The ground-state spin of Cr₆V₃ as a ring of 3 diamonds

Sites 1, 4, 7 are V⁴⁺ (s = 1/2); sites 2, 3, 5, 6, 8, 9 are Cr³⁺ (s = 3/2). H = Σ J Sᵢ·Sⱼ over 15 bonds (model values, cm⁻¹):
J = 16 on 2–3, 5–6, 8–9
J = 10 on 1–2, 1–3, 1–8, 1–9, 2–4, 3–4, 4–5, 4–6, 5–7, 6–7, 7–8, 7–9
Without diagonalizing, which total spin from 1/2 to 21/2 has the least energy E(S)? M is the total Sᶻ.

Bounds are rounded outwards (lower ones down, upper ones up). Differences and the percentage come from the printed bounds.

Lieb–Mattis fails on the loop 1–2–3–1, with its 3 antiferromagnetic bonds. A best collinear state turns 2, 5, 8 down and frustrates 1–3, 1–9, 3–4, 4–6, 6–7, 7–9, for an energy −198 + 2×45 = −108 and |M| = 3/2. Others tie with it at |M| = 1/2.

S(A) sums the spins on the sites A, and a ⊗ b → c gives the sizes of two spins and of their sum. In a coupled state Sᵢ acts as gᵢS(A) (projection theorem), with g = 1 at first. Joining A to B adds the energy K times the product S(A)·S(B), where K = Σ J gᵢgⱼ over the bonds between them:
  Align S(1,7) to 1: g = 1/2.
  S₈ with S₉, 3/2 ⊗ 3/2 → 1: product (2 − 3.75 − 3.75)/2 = −2.75, K = 16, energy −44; g scales by 1/2 and 1/2.
  S₂ with S₃, 3/2 ⊗ 3/2 → 0: product (0 − 3.75 − 3.75)/2 = −3.75, K = 16, energy −60.
  S(1,7) with S(8,9), 1 ⊗ 1 → 0: product (0 − 2 − 2)/2 = −2, K = 4×10×(1/2)×(1/2) = 10, energy −20.
  S₅ with S₆, 3/2 ⊗ 3/2 → 0: product (0 − 3.75 − 3.75)/2 = −3.75, K = 16, energy −60.
So min E ≤ −44 − 2×60 − 20 = −184, with S = 1/2 carried by S₄. DMRG finds nothing lower, which leaves E(1/2) ≤ −184. Any sector with a lower bound above that is out.

Split H − 24M into solvable pieces, whose minima add up to a lower bound. M′ is a piece's own M:
  2 S₁·S(2,3,8,9) is least at 1/2 ⊗ 6 → 11/2: 2×(−3.5) = −7; likewise S₄·S(2,3,5,6) and S₇·S(5,6,8,9)
  4 S(1,2,3)² − 12M′ is least at spin 1/2: 4×0.75 − 12×(1/2) = −3; likewise S(1,8,9)², S(2,3,4)², S(4,5,6)², S(5,6,7)² and S(7,8,9)²
Bonds in several pieces get their full J: 8 + 2 = 10 on 1–2; 2×8 = 16 on 2–3 (and bonds equivalent by symmetry). The pieces' fields total 2×12 = 24 on every site. Subtract the squares' s(s+1) terms, 198. The sum is −3×7 − 6×3 − 198 = −237, so at M = S, E(S) ≥ −237 + 24S. That reaches −184 at S ≈ 2.21, and excludes S ≥ 5/2.

A moment bound minimizes ⟨H⟩ requiring only ⟨O†O⟩ ≥ 0 for spin polynomials O of a given degree (at degree 3, scalars and vectors on connected sites), and that S² acts as S(S+1) in the moments used. Optimality adds two facts about a sector's lowest state: ⟨[H, Sᵢ·Sⱼ×Sₖ]⟩ = 0, and ⟨[O, [H, O]]⟩ ≥ 0 for O = Σ c Sᵢ·Sⱼ. Certified bounds on E(S) (costs are for S = 1/2):
S | multiplets | degree 1 (5 moments, <0.1 s) ≥ | degree 2 (41, <0.1 s) ≥ | + optimality (41, 0.2 s) ≥ | + degree 3 (117, 0.2 s) ≥ | trial ≤
1/2 | 458 | −208.01 | −188.30 | −188.29 | −184.91 | −184.00
3/2 | 784 | −203.71 | −180.01 | −180.01 | −180.01 | −179.99
The spins not listed are already excluded.

Degree 1 removes none; degree 2 removes S = 3/2. E(1/2) is enclosed to 0.91 cm⁻¹ (0.49% of 184). So the ground state has S = 1/2. The lowest level of another spin lies between −180.01 + 184 = 3.99 and −179.99 + 184.91 = 4.92 cm⁻¹ higher.

Uncertified, symmetrized ⟨Sᵢ·Sⱼ⟩ at S = 1/2 in the last relaxation (trial state in brackets), for one bond of each symmetry class: −0.23 (−0.17) on 1–2, −3.28 (−3.42) on 2–3.